An exciton in a polarizable monolayer

The Rytova–Keldysh attraction with screening length r₀ = 0.5 is v = ∫₀^∞ e^(−t) dt/√(r² + 0.25t²). In excitonic units the relative motion in the continuum plane has H = −½∇² + V, with V = −v. Enclose E, the second level with angular momentum m = 0.

Bounds are rounded outwards (lower ones down, upper ones up), and coefficients so as to lower each tangent and raise the parabola. Gaps and percentages come from the printed numbers.

Near 0, v ≈ 2 ln(0.5615/r) + 4r, and far out v ≈ 1/r − 0.25/r³. Since V ≥ −1/r, the Coulomb level with one node, n = 3/2, gives E ≥ −1²/(2·1.5²) = −2/9. V is convex in 1/r, so it lies above its tangent at r = 2.5, −0.021 − 0.9162/r. Hence E ≥ −0.021 − 0.9162²/(2·1.5²) ≥ −0.2076. V is concave in r², so it lies below the parabola −0.1658 + 0.0006798r² that touches at r = 9. Its frequency is ω = √0.0013596, so E ≤ −0.1658 + 3ω ≤ −0.0551.

Some values, each from the unrounded v:
r | r·v | V | tangent | parabola
0.1 | 0.379 | −3.79 | −9.18 | −0.166
0.5 | 0.755 | −1.51 | −1.85 | −0.166
1 | 0.881 | −0.881 | −0.937 | −0.165
2 | 0.955 | −0.477 | −0.479 | −0.163
4 | 0.986 | −0.247 | −0.250 | −0.155
5 | 0.991 | −0.198 | −0.204 | −0.149
7 | 0.995 | −0.142 | −0.152 | −0.132
10 | 0.998 | −0.0998 | −0.113 | −0.0978
20 | 0.999 | −0.0500 | −0.0668 | 0.106

Temple's E ≥ ⟨H⟩ − variance/(ρ − ⟨H⟩) needs a floor ρ under all but two levels of m = 0. The tangent at r = 6.4, with n = 5/2, gives −0.0018 − 0.9831²/(2·2.5²) ≥ −0.0792. That is used as ρ.

Lehmann's and Ritz's bounds from (1 + αr)exp(−αr), with a geometric sequence of α chosen afresh in each row. The moments (uncertified) are Ritz's, and the variance is that of the mixture with the highest Temple bound. Gaps are relative to the binding at the best upper bound.
functions | first α | ratio | ⟨r⟩ | ⟨v⟩ | variance | lower | upper | gap/binding | seconds, given the α
2 | 0.39 | 3 | 5.36 | 0.258 | 0.0043 | −0.213 | −0.153 | 0.39 | 0.07
3 | 0.39 | 3 | 5.31 | 0.265 | 0.0010 | −0.168 | −0.154 | 0.090 | 0.02
4 | 0.4 | 3 | 5.19 | 0.271 | 2.4e-4 | −0.1580 | −0.1547 | 0.021 | 0.02
6 | 0.5 | 2 | 4.81 | 0.286 | 9.1e-5 | −0.1566 | −0.1554 | 0.0077 | 0.03
9 | 0.5 | 2 | 4.82 | 0.286 | 4.8e-5 | −0.15601 | −0.15545 | 0.0036 | 0.05
13 | 0.5 | 1.5 | 4.90 | 0.281 | 3.9e-6 | −0.155591 | −0.155553 | 2.4e-4 | 0.06
18 | 0.2 | 1.5 | 4.89 | 0.281 | 6.3e-7 | −0.1555663 | −0.1555592 | 4.6e-5 | 0.1

So −0.1555663 ≤ E ≤ −0.1555592. Half of the variance comes from r < 0.11 with two functions, and from r < 8.6 with 18. Relative to the binding energy, the earlier lower bounds fall short of the best upper one by 43% (Coulomb) and 33% (tangent). With reduced mass 0.2 and mean permittivity 6, the units are 1.59 nm and 151 meV, and the binding is about 23.5 meV.

Varying r₀:
r₀ | tangent | parabola | lower | upper
0.175 | −0.2198 | −0.0554 | −0.18301 | −0.18284
0.35 | −0.2139 | −0.0553 | −0.16580 | −0.16575
0.5 | −0.2076 | −0.0551 | −0.15557 | −0.15555
0.7 | −0.1988 | −0.0548 | −0.14512 | −0.14509
1.4 | −0.1721 | −0.0533 | −0.12151 | −0.12149